Proving Temple's hypothesis for ¹A₁, ³A₁ and ³B₂ in LiHeH₂⁵⁺ (triangle with a tail, R = 1.25 bohr)

Two electrons move in the continuum around fixed nuclei: H(1), H(2) and Li form an equilateral triangle of side R, and He is a distance R beyond Li, on the line from the triangle's centre, where R = 1.25. In atomic units Ĥ = h₁ + h₂ + 1/r₁₂, with h = −∇²/2 − 1/r_H(1) − 1/r_H(2) − 3/r_Li − 2/r_He. Energies omit the nuclear repulsion, 1/1.25 + 2·3/1.25 + 6/1.25 + 2·2/2.415 ≈ 12.056. The point group is C2v, with H(1) at (0, 0.63, −1.13), H(2) at (0, −0.63, −1.13), Li at (0, 0, −0.05) and He at (0, 0, 1.20). In each of the sectors ¹A₁ (totally symmetric), ³A₁ and ³B₂ (transforming like y), the levels are E₀ ≤ E₁ ≤ …, with each multiplet counted once. How much repulsion must a bound on E₁ keep for Temple's inequality to bound E₀?

Bounds are rounded outwards (lower ones and ρ down, upper ones up). Gaps and widths come from the printed numbers, and the gaps are rounded up.

For a normalized ψ of K symmetrized correlated Gaussians, λ = ⟨Ĥ⟩ is an upper bound and r = (Ĥ − λ)ψ is the residual. If λ < ρ ≤ E₁, then (Ĥ − E₀)(Ĥ − ρ) ≥ 0, which gives Temple's E₀ ≥ λ − ‖r‖²/(ρ − λ). Even with half its kinetic energy, h is certified to stay above −13.2. So with T the electrons' kinetic energy and any s > 0, Ĥ + c ≥ (T + s)/2 for c = 26.4 + s/2. Dividing the product by Ĥ + c discounts the residual's short wavelengths, and gives the weighted bound E₀ ≥ λ − μ(ρ + c)/(ρ − λ) for a certified μ ≥ 2⟨r|(T + s)⁻¹|r⟩. Both norms are rounded up far enough to cover the rounding of λ.

The states of h below −1.16 are counted by the eigenvalues above 1 of its Birman–Schwinger kernel. Expanding that in 2024 Sturmians, with a bound on the rest, shows that eigenvalue number 31 is at most 0.975, so there are only 30: 13×a₁ + 7×b₂ + 7×b₁ + 3×a₂. Gaussian orbitals |i⟩ approximate those, and 6×a₁ + 3×b₂ + 3×b₁ + a₂ more, marked °, allow for correlation. Bounds on their residuals prove h ≥ Σ eᵢ|i⟩⟨i| − 1.16(1 − P), where P projects on all 43. These are the main ones used below, with their radius about the centre of charge, their mean inverse distance from each kind of centre (which shows where they sit) and their e:

orbital | √⟨r²⟩ | ⟨1/r_H(1)⟩ | ⟨1/r_Li⟩ | ⟨1/r_He⟩ | e
1a₁ | 0.586 | 0.80 | 2.97 | 0.84 | −7.727
2a₁ | 1.27 | 0.56 | 0.98 | 1.98 | −5.043
3a₁ | 1.45 | 1.15 | 1.09 | 0.65 | −4.028
1b₂ | 1.31 | 0.83 | 0.98 | 0.62 | −3.767
4a₁ | 1.7 | 0.57 | 0.77 | 0.75 | −2.768
2b₂ | 1.8 | 0.76 | 0.68 | 0.67 | −2.710
5a₁ | 2.3 | 0.48 | 0.63 | 0.69 | −2.310
3b₂ | 2.6 | 0.47 | 0.58 | 0.45 | −1.996
7a₁ | 2.8 | 0.51 | 0.58 | 0.45 | −1.991
4b₂ | 2.5 | 0.53 | 0.47 | 0.51 | −1.690
5b₂ | 3.4 | 0.39 | 0.38 | 0.37 | −1.471
11a₁ | 4.0 | 0.32 | 0.38 | 0.38 | −1.345
13a₁ | 4.6 | 0.31 | 0.35 | 0.28 | −1.198
8b₂° | 2.0 | 1.15 | 0.71 | 0.73 | −0.811
9b₂° | 2.3 | 0.70 | 0.74 | 0.81 | −0.593
17a₁° | 2.3 | 0.59 | 1.14 | 0.77 | −0.395
18a₁° | 2.2 | 0.72 | 2.44 | 0.83 | −0.036
19a₁° | 1.4 | 1.26 | 1.34 | 1.07 | 0.517

Without repulsion a configuration has its bare energy, the sum of its e. A state with an electron outside P is only known to lie above −7.727 − 1.16 = −8.887, a ceiling on every bound from these orbitals. Bazley's projection restores part of the repulsion: by Cauchy–Schwarz, 1/r₁₂ is at least the operator that is (Q r₁₂ Q)⁻¹ on a set Q of configurations and 0 elsewhere, so that replacement lowers every level. A bound is set either by an eigenvalue of the matrix inside Q or by something left outside. Q starts from the lowest two configurations. Each later step adds the lowest one outside if that holds the bound down, and otherwise the one that gains most at that step. The first few give a certificate: with their bare energies D on a diagonal and a rounded matrix M ≥ Q r₁₂ Q, completing squares in D + M⁻¹ − x leaves as many negative ones as there are eigenvalues below x. That is done with the exact M⁻¹ and shown rounded, without terms under 0.0005, and rounding M and x can leave it a little below the table's row for the same configurations. The conclusions use each table's last row, and not these short certificates. Each table also shows how far below λ the two bounds on E₀ fall with that ρ, rounded up.

¹A₁ has 19·20/2 (a₁⊗a₁) + 10·11/2 (b₂⊗b₂) + 10·11/2 (b₁⊗b₁) + 4·5/2 (a₂⊗a₂) = 310 configurations. With K = 256 (48 s), λ = −13.7542077, ‖r‖² = 0.358, s = 5, c = 28.9 and μ = 4.21×10⁻⁶.

added to Q | its bare energy | ρ set by | ρ | ρ − λ | Temple gap | weighted gap
nothing |  | 1a₁ 2a₁ | −12.770 | 0.9842077 | 0.364 | 0.0000690
(1a₁)² | −7.727 − 7.727 = −15.454 | 1a₁ 2a₁ | −12.770 | 0.9842077 | 0.364 | 0.0000690
1a₁ 2a₁ | −7.727 − 5.043 = −12.770 | Q's matrix | −11.946 | 1.8082077 | 0.198 | 0.0000395
1a₁ 5a₁ | −7.727 − 2.310 = −10.037 | Q's matrix | −11.918 | 1.8362077 | 0.195 | 0.0000390
(2a₁)² | −5.043 − 5.043 = −10.086 | Q's matrix | −11.908 | 1.8462077 | 0.194 | 0.0000388
1a₁ 17a₁° | −7.727 − 0.395 = −8.122 | Q's matrix | −11.899 | 1.8552077 | 0.193 | 0.0000386
1a₁ 11a₁ | −7.727 − 1.345 = −9.072 | Q's matrix | −11.884 | 1.8702077 | 0.192 | 0.0000384
all 310 |  | Q's matrix | −11.825 | 1.9292077 | 0.186 | 0.0000373

Dropping the repulsion already gives ρ > λ. For the first three, with x = −11.919:

rows of M | rows of M⁻¹, to four decimals | diagonal of D + M⁻¹ − x
0.741  −0.115  −0.004 | 1.3702  0.1326  0.0219 | −2.1648
−0.115  1.242  −0.326 | 0.1326  0.8502  0.1248 | −0.0008
−0.004  −0.326  2.225 | 0.0219  0.1248  0.4678 | 2.3498

The quadratic form is about 2.350(v₃ + 0.009v₁ + 0.053v₂)² − 2.165(v₁ − 0.061v₂)² + 0.0005v₂². Outside Q nothing is below 1a₁ 3a₁ at −11.755, so E₁ ≥ −11.919, against the table's −11.918.

³A₁ has 19·18/2 (a₁⊗a₁) + 10·9/2 (b₂⊗b₂) + 10·9/2 (b₁⊗b₁) + 4·3/2 (a₂⊗a₂) = 267 configurations. With K = 256 (51 s), λ = −11.970637, ‖r‖² = 0.293, s = 5, c = 28.9 and μ = 7.66×10⁻⁶.

added to Q | its bare energy | ρ set by | ρ | ρ − λ | Temple gap | weighted gap
nothing |  | 1a₁ 3a₁ | −11.755 | 0.215637 | 1.36 | 0.000610
1a₁ 2a₁ | −7.727 − 5.043 = −12.770 | 1a₁ 3a₁ | −11.755 | 0.215637 | 1.36 | 0.000610
1a₁ 3a₁ | −7.727 − 4.028 = −11.755 | Q's matrix | −11.078 | 0.892637 | 0.329 | 0.000153
1a₁ 7a₁ | −7.727 − 1.991 = −9.718 | Q's matrix | −11.063 | 0.907637 | 0.323 | 0.000151
1a₁ 18a₁° | −7.727 − 0.036 = −7.763 | Q's matrix | −11.057 | 0.913637 | 0.321 | 0.000150
1a₁ 13a₁ | −7.727 − 1.198 = −8.925 | Q's matrix | −11.049 | 0.921637 | 0.318 | 0.000149
1a₁ 19a₁° | −7.727 + 0.517 = −7.210 | Q's matrix | −11.044 | 0.926637 | 0.317 | 0.000148
all 267 |  | Q's matrix | −11.013 | 0.957637 | 0.306 | 0.000144

Dropping the repulsion already gives ρ > λ. For the first three, with x = −11.064:

rows of M | rows of M⁻¹, to four decimals | diagonal of D + M⁻¹ − x
1.407  −0.023  0.049 | 0.7113  0.0084  −0.0121 | −0.9947
−0.023  1.477  −0.329 | 0.0084  0.6964  0.0863 | 0.0054
0.049  −0.329  2.651 | −0.0121  0.0863  0.3881 | 1.7341

The quadratic form is about 1.734(v₃ − 0.007v₁ + 0.050v₂)² − 0.995(v₁ − 0.009v₂)² + 0.0012v₂². Outside Q nothing is below 1a₁ 4a₁ at −10.495, so E₁ ≥ −11.064, against the table's −11.063.

³B₂ has 19·10 (a₁⊗b₂) + 10·4 (b₁⊗a₂) = 230 configurations. With K = 256 (55 s), λ = −10.681336, ‖r‖² = 0.312, s = 5, c = 28.9 and μ = 1.96×10⁻⁵.

added to Q | its bare energy | ρ set by | ρ | ρ − λ | Temple gap | weighted gap
nothing |  | 1a₁ 2b₂ | −10.437 | 0.244336 | 1.28 | 0.001482
1a₁ 1b₂ | −7.727 − 3.767 = −11.494 | 1a₁ 2b₂ | −10.437 | 0.244336 | 1.28 | 0.001482
1a₁ 2b₂ | −7.727 − 2.710 = −10.437 | Q's matrix | −9.864 | 0.817336 | 0.382 | 0.000457
1a₁ 5b₂ | −7.727 − 1.471 = −9.198 | Q's matrix | −9.851 | 0.830336 | 0.376 | 0.000450
1a₁ 9b₂° | −7.727 − 0.593 = −8.320 | Q's matrix | −9.837 | 0.844336 | 0.370 | 0.000443
2a₁ 4b₂ | −5.043 − 1.690 = −6.733 | Q's matrix | −9.835 | 0.846336 | 0.369 | 0.000442
2a₁ 8b₂° | −5.043 − 0.811 = −5.854 | Q's matrix | −9.834 | 0.847336 | 0.369 | 0.000442
all 230 |  | Q's matrix | −9.819 | 0.862336 | 0.362 | 0.000434

Dropping the repulsion already gives ρ > λ. For the first three, with x = −9.852:

rows of M | rows of M⁻¹, to four decimals | diagonal of D + M⁻¹ − x
1.393  −0.034  0.020 | 0.7182  0.0133  −0.0026 | −0.9238
−0.034  1.745  −0.429 | 0.0133  0.5924  0.0776 | 0.0074
0.020  −0.429  3.272 | −0.0026  0.0776  0.3158 | 0.9698

The quadratic form is about 0.970(v₃ − 0.003v₁ + 0.080v₂)² − 0.924(v₁ − 0.015v₂)² + 0.0014v₂². Outside Q nothing is below 1a₁ 3b₂ at −9.723, so E₁ ≥ −9.852, against the table's −9.851.

Below, E₀ is enclosed by λ and the smallest gap. Separate Ritz calculations bound E₁ from above. The width of E₀'s enclosure is given relative to the ionization energy (the ion's ground energy, from a separate trial function, less this level's upper bound: −7.723 + 13.754 = 6.031 for ¹A₁, −7.723 + 11.970 = 4.247 for ³A₁, −7.723 + 10.681 = 2.958 for ³B₂).

sector | leading configurations of E₀ → E₁ (uncertified) | E₀ | width | E₁ | E₁ − E₀
¹A₁ | (1a₁)² (96%) → 1a₁ 2a₁ (97%) | [−13.7542450, −13.7542077] | 0.00062% | [−11.825, −11.776] | [1.929, 1.979]
³A₁ | 1a₁ 2a₁ (99%) → 1a₁ 3a₁ (99%) | [−11.970781, −11.970637] | 0.0034% | [−11.013, −10.989] | [0.957, 0.982]
³B₂ | 1a₁ 1b₂ (98%) → 1a₁ 2b₂ (98%) | [−10.681770, −10.681336] | 0.015% | [−9.819, −9.795] | [0.862, 0.887]

The lowest triplet is ³A₁, as the same methods give ³B₂ ≥ −10.681770, ³B₁ ≥ −10.517 and ³A₂ ≥ −9.368.